Searching for the best lower bound from a fixed number of operators: 8 electrons in 6 orbitals of serine with its C5–O6 bond stretched to 1.60 Å

Serine (C₃H₇NO₃, SMILES OCC(N)C(=O)O, with its heavy atoms numbered from the left), with its C5–O6 bond stretched from 1.20 to 1.60 Å. We keep 8 electrons in 6 delocalized RHF/6-31G orbitals, named by their main parts, and freeze the other 48. Filled in the mean field: 1 = s(O6) + σ(C5–O6), 2 = s(O6) − σ(C5–O6), 3 = p(O6), 4 = p′(O6). Empty: 5 = π*(C5–O6), 6 = σ*(C5–O6).

Let a_p and b_p remove an up and a down electron from orbital p, and E_pq = a_p†a_q + b_p†b_q. Then H = Σ h_pq E_pq + ½ Σ (pq|rs) (E_pq E_rs − δ_qr E_ps) is defined by these rounded integrals, with h_pq = h_qp and (pq|rs) = (qp|rs) = (rs|pq). Any others are set to zero. That can drop small repulsion integrals. With that and the rounding, this H is only a model of the active space. Energies are in millihartree.
h11 = −5454, h22 = −4318, h33 = −4736, h44 = −4522, h55 = −2809, h66 = −4092, h12 = −258, h16 = 565, h23 = −5, h26 = −701, h34 = −6, h35 = −2, h36 = 8, h45 = 699, h46 = 2, h56 = 2
(11|11) = 733, (11|22) = 590, (11|33) = 703, (11|44) = 661, (11|55) = 387, (11|66) = 645, (22|22) = 591, (22|33) = 549, (22|44) = 533, (22|55) = 437, (22|66) = 590, (33|33) = 742, (33|44) = 625, (33|55) = 345, (33|66) = 588, (44|44) = 648, (44|55) = 376, (44|66) = 568, (55|55) = 542, (55|66) = 460, (66|66) = 661
(12|12) = 123, (13|13) = 136, (14|14) = 124, (15|15) = 21, (16|16) = 104, (23|23) = 33, (24|24) = 34, (25|25) = 36, (26|26) = 167, (34|34) = 32, (35|35) = 5, (36|36) = 28, (45|45) = 85, (46|46) = 27, (56|56) = 30
(11|12) = 38, (11|16) = −115, (11|26) = 117, (11|45) = −128, (22|12) = 11, (22|16) = −9, (22|26) = 28, (22|45) = −49, (33|12) = 79, (33|16) = −100, (33|26) = 135, (33|36) = −2, (33|45) = −132, (44|12) = 58, (44|16) = −86, (44|26) = 105, (44|45) = −128, (55|12) = −66, (55|16) = 8, (55|26) = −98, (55|45) = 58, (66|12) = −26, (66|16) = −82, (66|26) = 32, (66|45) = −58
(12|16) = 27, (12|26) = 109, (12|45) = −63, (13|23) = 37, (13|36) = −28, (14|15) = −39, (14|24) = 26, (14|25) = −33, (14|46) = −21, (14|56) = 22, (15|24) = −20, (15|25) = −3, (15|46) = 12, (15|56) = 6, (16|26) = −41, (16|45) = 41, (23|36) = 9, (24|25) = 2, (24|46) = 5, (24|56) = −16, (25|46) = −11, (25|56) = −27, (26|45) = −93, (34|35) = −12, (46|56) = −2

E₀ is the lowest energy of this finite-basis H for 8 electrons with total spin 0. ⟨H⟩ is linear in the moments γ_pq = ⟨E_pq⟩ and Γ(pq|rs) = ⟨E_pq E_rs⟩ − δ_qr γ_ps, the spin-free one- and two-electron reduced density matrices (RDMs). As H is real, we can take the state to be real, with γ_pq = γ_qp and Γ(pq|rs) = Γ(rs|pq) = Γ(qp|sr). Minimizing ⟨H⟩ over all values of the moments that meet a chosen set of necessary conditions is a semidefinite program, and gives a lower bound (the variational 2-RDM method, or bootstrap).

Our operators are the excitations E_pq, the triplet excitations M_pq = √6 b_p†a_q, the singlet pairs S_pq = b_q a_p + b_p a_q, the triplet pairs T_pq = √6 a_q a_p, the hole pairs S† and T†, and c_p = √2 a_p and c†. The square roots only clear fractions. Averaging a state over all directions of its spin leaves γ and Γ unchanged, so we always do so, for trial states too. Then γ and Γ determine the averages of our operators' products. Normal ordering gives
⟨E_pq†E_rs⟩ = δ_pr γ_qs + Γ(qp|rs)
⟨M_pq†M_rs⟩ = 3δ_pr γ_qs − Γ(qp|rs) − 2Γ(qs|rp)

The N-representability conditions that we impose are:
- Sum rules, two for the number of electrons and one for the total spin: Σ γ_pp = 8, Σ_r Γ(pq|rr) = 7γ_pq and Σ_r Γ(pr|rq) = −2γ_pq.
- Box bounds: 0 ≤ γ_pp ≤ 2, 0 ≤ Γ(pp|qq) ≤ 4, and any other γ is within ±1 and Γ within ±2.
- ⟨A†A⟩ ≥ 0 for each single operator A above.
- The square O†O has ⟨O†O⟩ ≥ 0 for every real combination O of the operators in a chosen basis, so that their moment matrix ⟨A†B⟩ is positive semidefinite. It has a block for each type of operator, and the constant 1 counts as type E. Complete blocks give the P (S, T), Q (S†, T†) and G (E, M) conditions.

This H is small enough to diagonalize, so we do that first. To make a trial state, we take the main kets of the exact lowest state, and optimize and round their amplitudes. This trial state, which we don't normalize, gives an upper bound. In its kets, pq creates the singlet pair a_p†b_q† + a_q†b_p†, and pp creates a_p†b_p†.
ψ = 200|11 22 33 44⟩ + 33|11 22 33 45⟩ − 26|11 22 33 55⟩ − 23|11 33 44 66⟩ + 16|11 26 33 45⟩ + 10|11 26 33 44⟩ − 7|11 24 33 56⟩ − 7|11 33 44 55⟩ − 7|22 33 44 66⟩ − 6|11 26 33 55⟩ − 5|11 22 33 66⟩ − 5|11 22 44 66⟩ + 5|11 33 55 66⟩ − 5|12 33 44 66⟩ + 4|14 22 33 56⟩ − 4|16 22 33 45⟩ − 3|11 22 36 44⟩ − 3|16 22 33 44⟩ + 2|12 33 55 66⟩ − |12 33 45 66⟩
Its energy is U ≈ −21744.384, and its correlation energy, counted from its first ket, is 78. The orbitals hold 1.99, 1.93, 2.00, 1.88, 0.12 and 0.08 electrons. By the gap we mean U minus the lower bound, and by a gain or loss a rise or fall of the lower bound. We also solve with complete blocks beforehand, and use that bound and E₀ to judge our progress and decide when to stop.

We start with the operators that come nearest to annihilating ψ, those whose ⟨A†A⟩ in ψ is under 0.3 times its average over all states with this number and spin:
Block E: all but the constant, E11, E22, E33, E44, E45, E51, E52, E53, E54, E61, E62, E63 and E64
Block M: all but M51, M52, M53, M54, M61, M62, M63 and M64
Block S: S15, S16, S25, S26, S35, S36, S45, S46, S55, S56, S66
Block S†: all but S45†, S55†, S56† and S66†
Block T: all but T12, T13, T14, T23, T24 and T34
Block T†: all but T25†, T46† and T56†
Block c: c5, c6
Block c†: all but c5† and c6†
The bound is then −23573.

We may add 11 operators, and want the smallest gap. We first choose them greedily. At each step we look for single operators or small groups that would rule out the current minimizer, and shortlist them, mainly by cheap estimates that use ψ. We try each candidate by solving again, and keep the one that raises the bound most per operator. Those that we show or work through are picked afterwards: the winner, and a sample that favours large gains and violations. Choices are made before rounding, and ties or very near ties are broken arbitrarily. Gains, losses and computed bounds follow from the rounded gaps, so a very small gain or loss shows as zero. Moments, matrix entries, weights and other diagnostics are each rounded from unrounded values, so they can disagree in the last digits, or show as zero when small. Numbers are computed in floating point unless they are called proved. Proved bounds are rounded outwards, and the windows between them come from the printed numbers, as do percentages. By the minimizer we mean the optimal moments, taken near their analytic centre if they aren't unique.

In tables, O combines the new operators, and perhaps some already in the basis, so that its square has a negative average at the minimizer.

Steps 1 to 6, showing only what we keep:
step | gap | add | O | ⟨O†O⟩ | in ψ | gain
1 | 1829 | S66† | S66† − 0.8 S12† + 0.8 S33† | −11 | 3.5 | 726
2 | 1103 | E54 | E16 + 0.8 E54 | −2.5 | 1.1 | 473
3 | 630 | M54 | M54 − 0.9 M45 | −10 | 4.2 | 297
4 | 333 | S55† | S55† + 0.9 S11† + 0.9 S33† | −12 | 3.6 | 137
5 | 196.2 | E45 | E26 − 0.8 E45 − 0.4 E54 | −0.86 | 0.22 | 110.2
6 | 86.0 | E62 | E26 − 0.7 E45 + 0.5 E62 − 0.3 E54 | −0.45 | 0.23 | 56.8

The dual solution is a certificate: it writes ⟨H⟩ as the bound plus nonnegative terms, such as weighted squares. A term's slack is its value in ψ, so the slacks add up to the gap and show where the bound, or ψ, falls short. In a tight certificate, an operator's square can therefore have a large weight only if the operator nearly annihilates ψ. A certificate's split into squares isn't unique, so squares that we quote in different places can come from different splits. If a square averages to −v at the minimizer, forcing it up to zero should raise the bound by about kv²/2, where k is its stiffness. A new operator often gains more than that, since it allows other squares too. One extra solve gives the stiffness of every square: 1/k = gᵀ(∇²Φ)⁻¹g, where g is the gradient of that average with respect to the independent moments, and Φ = −μ Σ log det is the interior-point solver's barrier, summed over the blocks and scalar inequalities, at the central path's point with μ = gap/200.

Step 7. The gap is 29.20. We try 28 candidates, and show 9.
Terms with most slack, taking at most one from each block: the square of E26 − 0.6 E16 − 0.48 E55 + 0.34 E12 + … with weight 252 has 7; the square of M44 + 0.95 M11 + 0.76 M22 + 0.72 M26 + … with weight 24 has 5.
(a) The minimizer has Γ(25|25) = −0.21 (−0.06 in ψ; coefficient 36 in ⟨H⟩, counting every term with this moment) and Γ(24|56) = 0.081 (0.052 in ψ; coefficient −32 in ⟨H⟩). For A = E25, B = E42, C = E56 and D = E52,
⟨A†A⟩ = γ55 + Γ(25|52) = 0.027
⟨A†B⟩ = Γ(24|25) = 0.005, ⟨B†B⟩ = γ22 + Γ(24|42) = 0.107
⟨A†C⟩ = Γ(25|65) = 0.012, ⟨B†C⟩ = Γ(24|56) = 0.081, ⟨C†C⟩ = γ66 + Γ(56|65) = 0.09
⟨A†D⟩ = Γ(25|25) = −0.21, ⟨B†D⟩ = Γ(24|52) = −0.28, ⟨C†D⟩ = γ26 + Γ(25|56) = 0.03, ⟨D†D⟩ = γ22 + Γ(25|52) = 1.76
So O = A + B − 0.8C + 0.3D has ⟨O†O⟩ = −0.10, against 0.037 in ψ.
Adding E52 would give the enlarged matrix the lowest eigenvalue −0.053, whose eigenvector's square has stiffness 780, which suggests a gain of 1.1. It gains 2.67.
(b) The minimizer has Γ(16|61) = −0.093 (−0.068 in ψ; coefficient 104 in ⟨H⟩) and Γ(16|16) = −0.14 (−0.06 in ψ; coefficient 104 in ⟨H⟩). For A = E16, B = E54 and C = E61,
⟨A†A⟩ = γ66 + Γ(16|61) = 0.0191
⟨A†B⟩ = Γ(16|45) = −0.175, ⟨B†B⟩ = γ44 + Γ(45|54) = 1.91
⟨A†C⟩ = Γ(16|16) = −0.144, ⟨B†C⟩ = Γ(16|54) = 0.04, ⟨C†C⟩ = γ11 + Γ(16|61) = 1.89
So O = A + 0.1B + 0.1C has ⟨O†O⟩ = −0.0059, against 0.016 in ψ.
Adding E61 would give eigenvalue −0.018 and stiffness 7100, so we expect 1.2. It gains 3.93.
Gains from other candidates: E33 → 2.32; E44 → 2.38; E51 → 0.59; E64 → 0.27; M51 → 0.74; M62 → 1.94; S56† → 3.53.
We keep E61, which moves an electron from s(O6) + σ(C5–O6) to σ*(C5–O6).

Step 8. The gap is 25.27. We try 26 candidates, and show 7.
The minimizer has Γ(26|45) = 0.47 (0.33 in ψ; coefficient −186 in ⟨H⟩) and Γ(45|54) = 0.052 (0.078 in ψ; coefficient 85 in ⟨H⟩). For A = E45, B = E55, C = E44 and D = E62,
⟨A†A⟩ = γ55 + Γ(45|54) = 0.220
⟨A†B⟩ = Γ(45|55) = −0.063, ⟨B†B⟩ = γ55 + Γ(55|55) = 0.22
⟨A†C⟩ = γ45 + Γ(44|45) = 0.657, ⟨B†C⟩ = Γ(44|55) = 0.15, ⟨C†C⟩ = γ44 + Γ(44|44) = 3.63
⟨A†D⟩ = Γ(26|45) = 0.466, ⟨B†D⟩ = Γ(26|55) = 0.08, ⟨C†D⟩ = Γ(26|44) = 0.12, ⟨D†D⟩ = γ22 + Γ(26|62) = 1.94
So O = A + 0.4B − 0.2C − 0.2D has ⟨O†O⟩ = −0.049, against 0.046 in ψ.
Adding E44 would give eigenvalue −0.089 and stiffness 420, so we expect 1.7. It gains 2.57.
Other candidates:
add | lowest eigenvector of the enlarged matrix | eigenvalue −v | eigenvector's square in ψ | k | kv²/2 | gain
1 | 0.8 E45 + 0.3 E66 − 0.2 E62 − 0.3 + … | −0.074 | 0.021 | 480 | 1.3 | 2.29
E52 | 0.6 E42 − 0.5 E56 + 0.5 E25 + 0.2 E52 + … | −0.065 | 0.017 | 770 | 1.6 | 3.11
M52 | 0.6 M46 − 0.5 M56 + 0.4 M42 + 0.2 M52 + … | −0.20 | 0.071 | 67 | 1.3 | 2.11
S22 | 0.7 S66 + 0.6 S55 + 0.3 S45 + 0.2 S22 + … | −0.089 | 0.028 | 330 | 1.3 | 1.93
S45† | 0.7 S45† + 0.4 S22† − 0.4 S11† − 0.3 S33† + … | −0.10 | 0.040 | 280 | 1.4 | 3.53
S56† | 0.9 S24† − 0.3 S56† − 0.3 S14† − 0.2 S46† + … | −0.12 | 0.039 | 250 | 1.8 | 3.11
We keep S45†, which puts a singlet pair into p′(O6) and π*(C5–O6).

Step 9. The gap is 21.74. We try 28 candidates, and show 10.
Slack in each block or other part of the certificate, leaving out any that rounds to zero: E 9.6, M 5.4, S 1.7, S† 4.2, T† 0.8.
Terms with most slack: the square of E26 + 0.47 E12 − 0.44 E55 − 0.4 E16 + … with weight 280 has 5; the square of M12 − 0.8 M44 − 0.59 M26 + 0.58 M16 + … with weight 37 has 5; the square of S11† − 0.99 S16† + 0.92 S22† + 0.43 S44† + … with weight 62 has 1.7.
The minimizer has Γ(26|45) = 0.47 (0.33 in ψ; coefficient −186 in ⟨H⟩) and Γ(33|45) = 0.63 (0.52 in ψ; coefficient −264 in ⟨H⟩). For A = E45, B = E55, C = E33 and D = E62,
⟨A†A⟩ = γ55 + Γ(45|54) = 0.208
⟨A†B⟩ = Γ(45|55) = −0.054, ⟨B†B⟩ = γ55 + Γ(55|55) = 0.20
⟨A†C⟩ = Γ(33|45) = 0.63, ⟨B†C⟩ = Γ(33|55) = 0.28, ⟨C†C⟩ = γ33 + Γ(33|33) = 3.92
⟨A†D⟩ = Γ(26|45) = 0.47, ⟨B†D⟩ = Γ(26|55) = 0.08, ⟨C†D⟩ = Γ(26|33) = 0.21, ⟨D†D⟩ = γ22 + Γ(26|62) = 1.95
So O = A + 0.5B − 0.2C − 0.2D has ⟨O†O⟩ = −0.056, against 0.051 in ψ.
Adding E33 would give eigenvalue −0.089 and stiffness 600, so we expect 2.4. It gains 2.52.
Other candidates:
add | eigenvector | −v | in ψ | k | kv²/2 | gain
1 | 0.8 E45 + 0.3 E66 − 0.2 E62 − 0.3 + … | −0.081 | 0.019 | 700 | 2.3 | 2.50
E22 | 0.9 E45 + 0.2 E66 − 0.2 E62 − 0.2 E22 + … | −0.090 | 0.025 | 460 | 1.9 | 2.37
E52 | 0.7 E42 − 0.6 E56 + 0.3 E25 + 0.2 E52 + … | −0.055 | 0.012 | 950 | 1.4 | 2.94
M52 | 0.6 M46 − 0.6 M56 + 0.4 M42 + 0.2 M52 + … | −0.17 | 0.071 | 87 | 1.3 | 1.89
M61 | 0.8 M16 + 0.4 M45 − 0.2 M22 − 0.06 M61 + … | −0.013 | 0.026 | 2400 | 0.20 | 0.44
M64 | 0.6 M65 − 0.4 M24 − 0.4 M25 − 0.2 M64 + … | −0.14 | 0.094 | 78 | 0.76 | 1.47
S22 | 0.8 S66 + 0.5 S55 − 0.3 S26 + 0.2 S22 + … | −0.080 | 0.030 | 450 | 1.4 | 2.17
S22, S44 | 0.7 S66 + 0.6 S55 − 0.2 S26 − 0.2 S45 + … | −0.12 | 0.021 | 210 | 1.5 | 2.79
T24 | 0.7 T25 − 0.7 T46 − 0.2 T24 − 0.1 T56 + … | −0.069 | 0.028 | 110 | 0.26 | 0.52
We keep E52, which moves an electron from s(O6) − σ(C5–O6) to π*(C5–O6). To see why E42 and E52 go together, note that E42|11 22 33 45⟩ = −E52|11 22 33 44⟩. These kets have amplitudes 33 and 200 in ψ, so they cancel in E42 + 0.17 E52. Its square averages to 0.086 in ψ, against 0.12 for E42 alone. The new certificate has E52 in the square of E42 + 0.9 E25 − 0.84 E56 + 0.21 E52 + …, with weight 37, and its cross terms with E52 supply 14 of the coefficient 36 of Γ(25|25) in ⟨H⟩.

Step 10. The gap is 18.80. We try 27 candidates, and show 10.
The minimizer has Γ(26|45) = 0.46 (0.33 in ψ; coefficient −186 in ⟨H⟩) and Γ(26|54) = −0.11 (−0.06 in ψ; coefficient −186 in ⟨H⟩). For A = M26, B = M45, C = M54 and D = M62,
⟨A†A⟩ = 3γ66 − 2Γ(22|66) − Γ(26|62) = 0.073
⟨A†B⟩ = −2Γ(24|56) − Γ(26|54) = −0.056, ⟨B†B⟩ = 3γ55 − 2Γ(44|55) − Γ(45|54) = 0.13
⟨A†C⟩ = −2Γ(25|46) − Γ(26|45) = −0.41, ⟨B†C⟩ = −3Γ(45|45) = 0.78, ⟨C†C⟩ = 3γ44 − 2Γ(44|55) − Γ(45|54) = 5.30
⟨A†D⟩ = −3Γ(26|26) = 0.69, ⟨B†D⟩ = −2Γ(25|46) − Γ(26|45) = −0.41, ⟨C†D⟩ = −2Γ(24|56) − Γ(26|54) = −0.06, ⟨D†D⟩ = 3γ22 − 2Γ(22|66) − Γ(26|62) = 5.51
So O = A − 0.7B + 0.2C − 0.2D has ⟨O†O⟩ = −0.12, against 0.071 in ψ.
Adding M62 would give eigenvalue −0.090 and stiffness 370, so we expect 1.5. It gains 1.97.
Other candidates:
add | eigenvector | −v | in ψ | k | kv²/2 | gain
1 | 0.7 E45 − 0.4 E26 + 0.3 E55 − 0.3 + … | −0.12 | 0.041 | 510 | 3.7 | 4.98
E11 | 0.8 E45 − 0.4 E26 + 0.3 E55 − 0.2 E11 + … | −0.13 | 0.055 | 370 | 3.1 | 4.93
E33 | 0.8 E45 − 0.4 E26 + 0.3 E55 − 0.2 E33 + … | −0.13 | 0.058 | 360 | 3.0 | 5.02
E44 | 0.8 E45 − 0.4 E26 − 0.2 E62 − 0.2 E44 + … | −0.14 | 0.055 | 300 | 2.9 | 4.94
E51 | 0.7 E42 − 0.6 E56 − 0.3 E41 − 0.06 E51 + … | −0.0033 | 0.012 | 11000 | 0.06 | 0.25
M61 | 0.8 M16 + 0.4 M45 − 0.3 M26 − 0.07 M61 + … | −0.021 | 0.053 | 1200 | 0.26 | 0.92
S22 | 0.9 S66 + 0.4 S55 + 0.1 S22 + 0.1 S45 + … | −0.049 | 0.023 | 420 | 0.50 | 0.84
S44 | 0.8 S66 + 0.5 S55 − 0.4 S45 + 0.2 S44 + … | −0.025 | 0.074 | 180 | 0.06 | 0.13
S56† | 0.8 S24† − 0.4 S14† − 0.3 S56† + 0.2 S25† + … | −0.068 | 0.036 | 250 | 0.58 | 1.87
We keep E33, which counts the electrons in p(O6). Note that E45|11 22 33 45⟩ = E33|11 22 33 44⟩. These kets have amplitudes 33 and 200 in ψ, so they cancel in E45 − 0.17 E33. Its square averages to 0.14 in ψ, against 0.20 for E45 alone.

Step 11. The gap is 13.78. We try 24 candidates, and show 6.
Slack by part: E 6.2, M 3.9, S 0.6, S† 2.6, T† 0.5.
Terms with most slack: the square of E26 − 0.5 E55 + 0.48 E12 − 0.45 E16 + … with weight 265 has 3.4; the square of M11 − 0.98 M16 + 0.81 M22 + 0.61 M26 + … with weight 30 has 2.8.
add | eigenvector | −v | in ψ | k | kv²/2 | gain
E64 | 0.5 E65 − 0.5 E24 − 0.4 E46 − 0.2 E64 + … | −0.025 | 0.013 | 1600 | 0.50 | 1.05
M62 | 0.7 M26 − 0.6 M45 − 0.2 M16 − 0.2 M62 + … | −0.13 | 0.037 | 190 | 1.6 | 2.40
M64 | 0.5 M24 − 0.5 M65 + 0.5 M25 + 0.2 M64 + … | −0.086 | 0.041 | 190 | 0.70 | 1.33
S22 | 0.9 S66 + 0.4 S55 − 0.2 S26 + 0.1 S22 + … | −0.052 | 0.026 | 450 | 0.61 | 0.84
S44 | 0.7 S66 + 0.7 S55 − 0.2 S45 + 0.1 S44 + … | −0.029 | 0.047 | 190 | 0.08 | 0.22
S56† | 0.8 S24† − 0.4 S14† − 0.3 S25† − 0.2 S56† + … | −0.076 | 0.022 | 65 | 0.19 | 2.52
We keep S56†, which puts a singlet pair into π*(C5–O6) and σ*(C5–O6). Note that S24†|11 26 33 45⟩ = S56†|11 22 33 44⟩ and S24†|11 24 33 56⟩ = −2 S56†|11 22 33 44⟩. In ψ, |11 26 33 45⟩, |11 24 33 56⟩ and |11 22 33 44⟩ have amplitudes 16, −7 and 200, so they cancel in S24† − 0.15 S56†. Its square averages to 0.0054 in ψ, against 0.042 for S24† alone. The new certificate has S56† in the square of S14† − 0.88 S24† + 0.46 S25† + 0.23 S56† + …, with weight 37, and its cross terms with S56† supply −15 of the coefficient −22 of Γ(25|46) in ⟨H⟩.

With 11 operators added, the bound is −21755.64 and the gap is 11.26.

Later choices can make earlier ones redundant, so we next try swaps. We take out each of the added operators in turn, try up to 20 likely others in its place, and list the best of them. For up to seven rounds we make the best swap, unless it gains very little. After the first round, a table may show only the best swap and a random sample of the others.

Swap 1. The gap is 11.26.
take out | gap without it | put in | gap then
E33 | 16.93 | E44 | 11.10
E45 | 76.7 | M64 | 74.2
E52 | 15.05 | E64 | 12.12
E54 | 64.7 | M64 | 60.7
E61 | 15.17 | M64 | 14.13
E62 | 59.6 | S22 | 57.6
M54 | 11.44 | M64 | 10.35
S45† | 14.82 | M64 | 13.15
S55† | 65.2 | E51 | 23.79
S56† | 13.78 | M62 | 11.38
S66† | 137.4 | M63 | 84.0
Without M54, the minimizer has Γ(55|66) = 0.11 (0.05 in ψ) and γ44 = 1.847 (1.877 in ψ). For A = M24, B = M65, C = M56 and D = M64,
⟨A†A⟩ = 3γ44 − 2Γ(22|44) − Γ(24|42) = 0.104
⟨A†B⟩ = −Γ(24|56) − 2Γ(26|54) = 0.068, ⟨B†B⟩ = 3γ55 − 2Γ(55|66) − Γ(56|65) = 0.256
⟨A†C⟩ = −Γ(24|65) − 2Γ(25|64) = −0.020, ⟨B†C⟩ = −3Γ(56|56) = 0.041, ⟨C†C⟩ = 3γ66 − 2Γ(55|66) − Γ(56|65) = 0.07
⟨A†D⟩ = −Γ(24|46) − 2Γ(26|44) = −0.31, ⟨B†D⟩ = 3γ45 − 2Γ(45|66) − Γ(46|65) = 0.86, ⟨C†D⟩ = −3Γ(46|56) = −0.02, ⟨D†D⟩ = 3γ44 − 2Γ(44|66) − Γ(46|64) = 5.42
So O = A − 0.9B + 0.6C + 0.2D has ⟨O†O⟩ = −0.076, against 0.13 in ψ.
We swap M54 for M64.

Swap 2. The gap is 10.35.
take out | gap without it | put in | gap then
E33 | 16.68 | E44 | 10.32
E45 | 74.3 | M62 | 73.6
E52 | 13.28 | E64 | 11.56
E54 | 62.3 | E22 | 59.1
E61 | 14.24 | E22 | 13.47
E62 | 62.1 | M54 | 59.2
M64 | 11.44 | M52 | 10.38
S45† | 13.29 | E22 | 12.34
S55† | 73.3 | E51 | 32.1
S56† | 14.87 | E64 | 12.26
S66† | 86.4 | M63 | 33.1
These swaps would gain very little, if anything, so we stop.

A greedy search favours the blocks that it has already opened. So for each block that lacks more than 6 operators at the start, we also try filling it first, and using the others only once it stops gaining. In both stages we undo any last steps that gain little per operator. These are the operators picked, with the gap after each:
Block E first: E62 → 1306; E54 → 840; E45 → 608; E61 → 411; E64 → 255.2; E52 → 175.5; E63 → 127.0; E51 → 86.1; E33 → 72.1; E53 → 63.4; E22 → 55.4.
Block M first: M62 → 1369; M64 → 972; M61 → 745; M54 → 561; M52 → 401; M63 → 346; M51 → 301; M53 → 291.4; E54 → 189.9; E45 → 103.1; E62 → 40.3.
Block S first: S22 → 1558; S11 → 1357; S44 → 1177; S12 → 1001; S14 → 914; S24 → 826; S33 → 747; E54 → 304; E45 → 161.3; E62 → 77.4; S66† → 37.8.
We also try a beam search, with a tighter shortlist. It extends each basis by only its most promising candidates, and keeps the best four such bases of each size, counting those with equal gaps as one. It picks these, with the gap after each: S66† → 1103; E54 → 630; S55† → 354; S56† → 196.0; E45 → 90.8; E62 → 35.3; E44 → 22.67; E61 → 18.62; S45† → 15.08; E64 → 11.98; S22 → 10.12.

We can also work downwards, by completing blocks and then repeatedly dropping the new operators that the certificate needs least, until few enough are left:
blocks completed | new operators | gap with them all | left after pruning | gap
all | 51 | 5.65 | E45, E54, E61, E62, S45†, S55†, S56†, S66†, T25†, T46†, T56† | 17.30
We also try completing block E, but even that doesn't beat the greedy choice, so we don't prune it.

The best choice that we kept is E44, E45, E54, E61, E62, E64, S22, S45†, S55†, S56† and S66†, with a gap of 10.12 against the greedy 11.26. It has 8 operators in common with the greedy choice.

Completing every block, which gives all of P, Q and G, would leave a gap of 5.65. Adding the T1 and T2 conditions as well, ⟨O†O + OO†⟩ ≥ 0 for every cubic O, would leave 1.474.

The sum-of-squares certificate for the conditions that we chose, rounded to rational numbers and verified in exact arithmetic, proves E₀ ≥ −21754.51. These are some of its main squares:
weight | operator | slack
272 | E16 − 0.23 E26 + 0.21 E55 + 0.15 E45 + … | 0.8
258 | E26 + 0.56 E12 − 0.46 E55 − 0.38 E45 + … | 2.1
162 | S11† − 0.41 S16† + 0.27 S22† + 0.22 S33† + … | 0.6
68 | E14 − 0.49 E25 + 0.45 E65 − 0.29 E24 + … | 0.2
48 | E45 + 0.25 E66 + 0.2 E55 − 0.19 E62 + … | 0.5
18 | S55 − 0.67 S26 + 0.62 S45 + 0.53 S66 + … | 0.7
Since E16 puts an electron into the nearly full s(O6) + σ(C5–O6), it nearly annihilates ψ, and its square averages to only 0.011 there.

With the trial state, we have proved −21754.51 ≤ E₀ ≤ −21744.38, a window of 10.13, or 13% of ψ's correlation energy. Our earlier diagonalization gave E₀ ≈ −21745.14, so the lower bound is off by 9.37 and the upper by 0.76.